Is there a gap in a qubit chain with the moves 001 ↔ 100 and 011 ↔ 101?

Each site of an infinite chain has the states |0⟩, |1⟩, and H = Σhᵢ, where hᵢ acts on 3 consecutive sites as P₁ + P₂ + P₃, with orthogonal projectors on
P₁: |001⟩ − 2|100⟩
P₂: |011⟩ − 3|101⟩
P₃: |111⟩
Bound Δ, the infimum of the positive spectrum over all finite defects and domain walls between zero-energy states.

All bounds are rounded outwards (lower ones down, upper ones up). The percentage width comes from the printed bounds, as does the percentage after “at least”, which is rounded down.

The moves conserve the count N(1). Up to period 3, the repeating pattern on which no term acts is 0.

Upper bounds. H maps a finite defect in such patterns only to other shapes and positions of it, and any positive level among these is at least Δ (z is the Bloch phase per step, tried at ±1). A search of hundreds of defects for low levels gave this example:
- …000 1 000… only hops, in steps of 2. On it 5H = 5 − 2z − 2z⁻¹. At z = 1 this is 1/5.

On 4 sites, h₁+h₂ splits the strings on which it acts into connected classes:
0001 0100 (and 2 more with this spectrum): [[1,−2], [−2,4]]/5, eigenvalues 0, 1
0011 0101 1001 1100: [[3,−3,−4,0], [−3,9,0,0], [−4,0,10,−4], [0,0,−4,8]]/10, characteristic polynomial x(x − 1)(50x² − 100x + 41), eigenvalues 0, (10 − 3√2)/10, 1, (10 + 3√2)/10
0111 1011 1101: [[11,−3,0], [−3,10,−3], [0,−3,9]]/10, characteristic polynomial (x − 1)(100x² − 200x + 81), eigenvalues (10 − √19)/10, 1, (10 + √19)/10
1110: 1
1111: 2

On 5 sites, h₁+h₂+h₃ has these classes:
00001 00100 10000: [[1,−2,0], [−2,5,−2], [0,−2,4]]/5, eigenvalues 0, 3/5, 7/5
00010 01000: [[1,−2], [−2,4]]/5, eigenvalues 0, 1
00011 00101 01001 01100 10001 10100: [[3,−3,−4,0,0,0], [−3,11,0,0,−4,0], [−4,0,10,−4,0,0], [0,0,−4,9,0,−3], [0,−4,0,0,10,−4], [0,0,0,−3,−4,17]]/10, eigenvalues 0, 3/5 (×2), 7/5 (×2), 2
00110 01010 10010 11000: [[3,−3,−4,0], [−3,9,0,0], [−4,0,10,−4], [0,0,−4,8]]/10, characteristic polynomial x(x − 1)(50x² − 100x + 41), eigenvalues 0, (10 − 3√2)/10, 1, (10 + 3√2)/10
00111 01011 01101 10011 10101 11001 11100: [[13,−3,0,−4,0,0,0], [−3,10,−3,0,0,0,0], [0,−3,10,0,−3,0,0], [−4,0,0,11,−3,−4,0], [0,0,−3,−3,18,0,0], [0,0,0,−4,0,10,−4], [0,0,0,0,0,−4,18]]/10, eigenvalues 0.413, 0.647, 1.03, 1.18, …
01110 10110 11010: [[11,−3,0], [−3,10,−3], [0,−3,9]]/10, characteristic polynomial (x − 1)(100x² − 200x + 81), eigenvalues (10 − √19)/10, 1, (10 + √19)/10
01111 10111 11011 11101: [[21,−3,0,0], [−3,20,−3,0], [0,−3,10,−3], [0,0,−3,19]]/10, characteristic polynomial (x − 2)(50x³ − 250x² + 386x − 177), eigenvalues 0.833, 1.78, 2, 2.39
11110: 2
11111: 3

A short certificate, checked exactly, is M = 0.35{h₁,h₂} + 0.42{h₂,h₃} + 0.23{h₃,h₄} + 0.5{h₁,h₃} + 0.5{h₂,h₄} + {h₁,h₄} + ΣᵢΣ_P aᵢ(P) Pᵢ ≥ 0, where h = ΣP:
projector | a₁, a₂, a₃, a₄ | 1 − Σa
P₁ | 0.25, 0.29, 0.23, 0.14 | 0.09
P₂ | 0.1, 0.2, 0.4, 0.21 | 0.09
P₃ | −0.1, 0, 0.5, 0.51 | 0.09
The anticommutators have total weight 1 at each distance up to 3, as in H², and farther terms commute and have products ≥ 0. So the translates of M add up to at most H² − 0.09H, and Δ ≥ 0.09.

Lower bounds. Let εₘ be the least nonzero level of m consecutive terms with open ends. Terms more than 2 apart commute, so their products are ≥ 0, and ‖h‖ ≤ 1. Squaring the block and adding its translates, as Knabe did, then gives Δ ≥ (mεₘ − 2²)/(m − 2), which no length below makes positive. More flexibly, a semidefinite program makes Σᵢⱼhᵢhⱼ/(m − |i − j|) − γΣhᵢ/m + Y⊗1 − 1⊗Y ≥ 0 on the block, where Y acts on the excited states of m − 1 terms, within each class of strings that they connect. Over all translates Y cancels and only distant products are missing, so H² ≥ γH and Δ ≥ γ.
m | largest matrix | εₘ ≥ | in the class of | unknowns in Y | γ | seconds
3 | 7 | 0.4127 | 00111 | 17 | 0.0893 | 0.05
4 | 13 | 0.3557 | 000111 | 71 | 0.1956 | 0.08
5 | 24 | 0.2950 | 0000111 | 269 | 0.199999 | 0.1
6 | 46 | 0.2772 | 00000111 | – | not run | 0.02
7 | 86 | 0.2514 | 000000111 | – | not run | 0.04
8 | 166 | 0.2438 | 0000000111 | – | not run | 0.09
9 | 314 | 0.2310 | 00000000111 | – | not run | 0.2

What mattered at m = 5. Each version of that inequality is limited by a worst block state (uncertified), whose products at distance 0, 1, … add up to about the best γ, in units of its energy. With Y = 0 it has 15, 5, 41, 12, 27% of its energy on successive terms, whereas Y forces equal shares.
version | % of its energy in the leading parts of h | products by distance | γ
Y = 0 | P₁: 60, P₃: 28, P₂: 12 | 1.000, −0.191, −0.914, 0.006, 0.003 | none
no products beyond distance 2 | P₁: 96, P₃: 2, P₂: 2 | 1.000, −0.108, −0.695 | 0.1977
full | P₁: 100 | 1.000, ≈0, −0.800, ≈0, ≈0 | 0.199999

So 0.199999 ≤ Δ ≤ 1/5, a width of under 0.001% of the upper bound. The level ε₉ exceeds Δ by at least 15%.